Shooting with a truncated series for a quadratic-plus-sextic potential in three dimensions

(a) A particle in three dimensions has H = −∇² + V with V = r⁶/4 + r²/2 (ħ²/2m = 1). E₀ is its lowest energy with angular momentum ℓ = 1. Enclose E₀ with a few terms of a Taylor series.
(b) As in (a), with V = r⁶ + r²/2.

(a) Writing ψ = rYf(r), with Y a spherical harmonic, makes f a radial function in 5 dimensions, with ∇²f = f″ + 4f′/r and weight r⁴.

Solve (H − E)Pφ = 0 by a series P = Σcₙrⁿ with c₀ = 1, and cut it off, leaving (H − E)Pφ = Rφ. If P > 0 and R ≥ 0, Barta's inequality gives E₀ ≥ E. If R ≤ 0 up to a first zero of P, then Pφ cut off there is a trial state, and E₀ ≤ E.

With E = 6 and φ = e^(−5r²/4), n(n + 3)cₙ = (5n − 7/2)cₙ₋₂ − (23/4)cₙ₋₄ + (1/4)cₙ₋₈. So c₂ = (13/2)/10 = 13/20 and c₄ = (429/40 − 23/4)/28 = 199/1120. Stopping there,
  P = 199r⁴/1120 + 13r²/20 + 1 > 0
  R = 199r¹⁰/4480 + 13r⁸/80 − 3457r⁶/4480 + 435r⁴/448 = r⁴(r² − 2)²(199r²/4480 + 435/1792) + 873r⁸/8960 + 97r⁶/4480 ≥ 0
so E₀ ≥ 6.

With E = 7 and φ = e^(−r²), n(n + 3)cₙ = (4n − 5)cₙ₋₂ − (7/2)cₙ₋₄ + (1/4)cₙ₋₈. So c₂ = 3/10, c₄ = (33/10 − 7/2)/28 = −1/140 and c₆ = (−19/140 − 21/20)/54 = −83/3780. Stopping there,
  P(3) = 1 + 27/10 − 81/140 − 2241/140 < 0
  −R = 83r¹²/15120 + r¹⁰/560 − 41r⁸/270 + 89r⁶/280 = r⁶(r² − 3)²(83r²/15120 + 5/144) + 107r⁸/15120 + 3r⁶/560 ≥ 0 up to r = 3
so E₀ ≤ 7.

So 6.00 ≤ E₀ ≤ 7.00, a gap of 15% of the height above the bottom of the well. Numerically (uncertified) E₀ ≈ 6.686. On the same scale the lower bound misses it by 10%, and the upper by 4.7%.

(b) With E = 7 and φ = e^(−3r²/2), n(n + 3)cₙ = (6n − 4)cₙ₋₂ − (17/2)cₙ₋₄ + cₙ₋₈. So c₂ = 8/10 = 4/5 and c₄ = (16 − 17/2)/28 = 15/56. Stopping there,
  P = 15r⁴/56 + 4r²/5 + 1 > 0
  R = 15r¹⁰/56 + 4r⁸/5 − 143r⁶/112 + 62r⁴/35 = r⁴(r² − 1)²(15r²/56 + 187/140) + 631r⁶/560 + 61r⁴/140 ≥ 0
so E₀ ≥ 7.

With E = 10 and φ = e^(−r²), n(n + 3)cₙ = (4n − 8)cₙ₋₂ − (7/2)cₙ₋₄ + cₙ₋₈. So c₂ = 0/10 = 0 and c₄ = (−7/2)/28 = −1/8. Stopping there,
  P(2) = 1 − 2 < 0
  −R = r¹⁰/8 − 23r⁶/16 + 2r⁴ = r⁴(r² − 2)²(r²/8 + 1/2) + r⁶/16 ≥ 0 up to r = 2
so E₀ ≤ 10.

So 7.00 ≤ E₀ ≤ 10.00, a gap of 33% of the height above the bottom of the well. Numerically (uncertified) E₀ ≈ 8.966. On the same scale the lower bound misses it by 22%, and the upper by 12%.